Ground-state phase diagram of the Ising model on the centred rectangular lattice

The infinite centred rectangular lattice consists of the integer points (x, y) with x + y even, with metric R² = x² + 2y². Each site has a spin σ = ±1, and H = Σ J σᵢσⱼ, counting each pair once, with couplings labelled by symmetry class.

class | R² | example | pairs per site
1 | 3 | (0,0) to (1,1) | 2
3 | 8 | (0,0) to (0,2) | 1
5 | 12 | (0,0) to (2,2) | 2
6 | 16 | (0,0) to (4,0) | 1

Bound the ground-state energy per site, E₀, for all real J₁, J₃, J₅ and J₆.

With spatial averages C = ⟨σᵢσⱼ⟩, the energy per site is E = 2J₁C₁ + J₃C₃ + 2J₅C₅ + J₆C₆. An inequality that holds in every state of a small cluster can be averaged over all the cluster's symmetry images. That makes it a linear constraint on these moments in any configuration, periodic or not. Below, a, b, c, … are the values on a cluster's sites, in order, and brackets give the classes of their pairs.

On the straight row a (0,0), b (1,1), c (2,2) [ab, bc in class 1; ac in 5], ⟨(a−b+c)²⟩ = 3 − 4C₁ + 2C₅ ≥ 1, as the sum is odd, so L₁ = 1 − 2C₁ + C₅ ≥ 0.
On the triangle a (0,0), b (1,1), c (0,2) [ab, bc in 1; ac in 3], (a−b+c)² ≥ 1 gives L₂ = 1 − 2C₁ + C₃ ≥ 0.
On (−2,0), (2,0), (0,2) [ac, bc in 5; ab in 6], (a+b−c)² ≥ 1 gives L₃ = 1 − 2C₅ + C₆ ≥ 0.
On the sites of L₃, (a+b+c)² ≥ 1 gives L₄ = 1 + 2C₅ + C₆ ≥ 0.
On the sites of L₁, (a+b+c)² ≥ 1 gives L₅ = 1 + 2C₁ + C₅ ≥ 0.
On the sites of L₂, (a+b+c)² ≥ 1 gives L₆ = 1 + 2C₁ + C₃ ≥ 0.

These, with the obvious 1 − C₃ ≥ 0 and 1 − C₆ ≥ 0, enclose a polytope with 10 vertices. As E is linear, its least value at a vertex bounds E₀ from below.

vertex | k with Lₖ = 0 | C₁ | C₃ | C₅ | C₆ | E
I | 1, 2, 3 | 1 | 1 | 1 | 1 | 2J₁ + J₃ + 2J₅ + J₆
II | 2, 3, 6 | 0 | −1 | 1 | 1 | 2J₅ + J₆ − J₃
III | 3, 5, 6 | −1 | 1 | 1 | 1 | J₃ + 2J₅ + J₆ − 2J₁
IV | 1, 2, 3, 4 | 1/2 | 0 | 0 | −1 | J₁ − J₆
V | 1, 4, 5 | 0 | 1 | −1 | 1 | J₃ − 2J₅ + J₆
VI | 1, 2, 4, 5, 6 | 0 | −1 | −1 | 1 | J₆ − J₃ − 2J₅
VII | 3, 4, 5, 6 | −1/2 | 0 | 0 | −1 | −J₁ − J₆
VIII | 1, 3, 4 | 1/2 | 1 | 0 | −1 | J₁ + J₃ − J₆
IX | 2, 3, 4, 6 | 0 | −1 | 0 | −1 | −J₃ − J₆
X | 3, 4, 5 | −1/2 | 1 | 0 | −1 | J₃ − J₁ − J₆

Periodic structures realize these:
I: σ = +1 everywhere.
II: σ = −1 only where x − y ≡ 0 mod 4 (2-site cell).
III: σ = −1 only where x ≡ 0 mod 2 (2-site cell).
IV: σ = −1 only where x − y ≡ 0, 2 mod 8 (4-site cell).
V: σ = −1 only where x ≡ 0, 1 mod 4 (4-site cell).
VI: σ = −1 only where y ≡ 0, 1 mod 4 (4-site cell).
VII: σ = −1 only where 3x − y ≡ 0, 2 mod 8 (4-site cell).
VIII: σ = −1 only where x ≡ 0, 1, 2, 3 mod 8 (8-site cell).
IX: σ = −1 only where x + 2y ≡ 0, 1, 2, 3 mod 8 (8-site cell).
X: σ = −1 only where x ≡ 0, 1, 3, 6 mod 8 (8-site cell).

As all 10 are realized, the bound is always exact. A realized vertex is a ground state wherever no adjacent vertex (in brackets) is lower, for example:
VIII: J₁ + 2J₅ + 2J₆ ≥ 0 (I), J₃ ≤ 0 (IV), 2J₆ ≥ J₁ + 2J₅ (V), J₁ ≤ 0 (X).
IX: J₅ + J₆ ≥ 0 (II), J₁ + J₃ ≥ 0 (IV), J₆ ≥ J₅ (VI), J₃ ≥ J₁ (VII).
X: 2J₅ + 2J₆ ≥ J₁ (III), J₁ + 2J₆ ≥ 2J₅ (V), J₃ ≤ 0 (VII), J₁ ≥ 0 (VIII).

The last table starts from the box in which each moment has its own range, and admits the Lₖ by cluster size. It counts the region's vertices and those that a structure realizes. The searches whose results were kept took 0.4 s.

inequalities | vertices | realized | relative volume
none | 16 | 2 | 5.65
up to 3 sites | 10 | 10 | 1.00